How low can the lattice energy of rigid-ion ZrPCl be, over all crystal structures?

Ions are modelled as classical hard spheres with central point charges: Zr⁴⁺ of radius 0.75 Å, P³⁻ of radius 2.1 Å and Cl⁻ of radius 1.8 Å. Two ions that don't overlap have the energy Z_i Z_j/r, with r in Å, so the unit is e²/(4πε₀ Å), about 14.4 eV. The radii only define a model, which needn't reproduce a real compound. Bound E₀, the infimum of the Ewald energy per formula unit over all periodic arrangements with the composition ZrPCl, at any density and with any cell.

Bounds are rounded outwards (lower ones down, upper ones up). Gaps come from the printed bounds.

Onsager spreads each charge over its ion's surface. By Newton's theorem no pair energy changes, and the total with the self-energies Z²/(2R) is a nonnegative field energy. So E₀ ≥ −(16/0.75 + 9/2.1 + 1/1.8)/2 ≈ −(21.3333 + 4.2857 + 0.5556)/2 ≥ −13.09. Shells of like sign may overlap, since that only lowers their repulsion. So the cations' shells can grow by δ if the anions' shrink by δ. The best δ solves 16/(0.75 + δ)² = 9/(2.1 − δ)² + 1/(1.8 − δ)², and δ = 0.82 gives E₀ ≥ −(16/1.57 + 9/1.28 + 1/0.98)/2 ≈ −(10.1911 + 7.0313 + 1.0204)/2 ≥ −9.13.

The contact distances are Zr–Zr 1.5, Zr–P 2.85, Zr–Cl 2.55, P–P 4.2, P–Cl 3.9, Cl–Cl 3.6, and the radius ratios are 0.36 and 0.42. Each structure type (or its antitype) below has its free parameters tuned within a range and is shrunk until ions touch. Only the nearest shells are listed.
type | P around Zr | Cl around Zr | touching, to 0.5% | volume (Å³) | E, at most
PbFCl (c/a = 1.4) | 4 at 3.08, 8 at 6.69 | 1 at 3.36, 4 at 4.53 | P–P, P–Cl | 147 | −6.664
half-Heusler | 4 at 3.38, 12 at 6.47 | 4 at 3.38, 12 at 6.47 | P–Cl | 119 | −6.415
The first is P4/nmm (origin choice 1) with a = 5.940 and c/a = 1.4, Zr at (0, 1/2, 0.1), P at (0, 0, 0), Cl at (0, 1/2, 0.696).
The PbFCl type lies 2.466 above the better smearing bound. No shells overlap in it, so all of that is field energy.

More generally, replace each pair energy by a smooth h_ij(r) that is no larger beyond contact. If the matrix of Fourier transforms ĥ_ij(k) is positive semidefinite, the sum of h over all pairs and self-pairs is a sum of squares over k, so E₀ ≥ −[h_ZrZr(0) + h_PP(0) + h_ClCl(0)]/2. A semidefinite program takes h_ij as a Gaussian-smoothed pair energy plus a polynomial in r² times a Gaussian, and interval arithmetic verifies it. Its dual is the relaxed optimum, a set of neighbour shells (uncertified, and counted only above 0.02 neighbours) that no crystal need have. Gaps are relative to the best lattice energy found.
method | P touching Zr | Cl touching Zr | h_ZrZr(0), h_PP(0), h_ClCl(0) | lower bound | gap | seconds (per Gaussian width)
ionic radii | – | – | 21.333, 4.286, 0.556 | −13.09 | 96% | –
shifted radii | – | – | 10.191, 7.031, 1.020 | −9.13 | 37% | –
degree 3 | 4.74 | 1.79 | 7.607, 7.119, 1.040 | −7.89 | 18% | 0.5
degree 7 | 4.22 | 1.61 | 7.503, 6.825, 0.985 | −7.657 | 15% | 0.7
degree 15 | 4.15 | 1.6 | 7.496, 6.798, 0.980 | −7.637 | 15% | 1.1
degree 23 | 4.15 | 1.6 | 7.495, 6.798, 0.980 | −7.637 | 15% | 1.9
So −7.637 ≤ E₀ ≤ −6.664.

nearest shells | relaxed optimum | PbFCl type
Zr around Zr | 11.5 at 4.78, 2.73 at 5.82 | 4 at 4.52, 4 at 5.94
P around Zr | 4.15 at 2.85, 11.2 at 5.34 | 4 at 3.08, 8 at 6.69
Cl around Zr | 1.6 at 2.55, 4.84 at 5.03 | 1 at 3.36, 4 at 4.53
P around P | 10.4 at 4.20, 9.19 at 6.24 | 4 at 4.20, 4 at 5.94
Cl around P | 5.35 at 3.90, 2.12 at 5.91 | 4 at 3.90, 4 at 6.51
Cl around Cl | 4.83 at 5.58, 6.6 at 8.14 | 4 at 5.32, 4 at 5.94
Without the hard cores between like charges, the bound falls to −8.16, and the optimum has P–P pairs at 3.41 and P–Cl pairs at 2.95.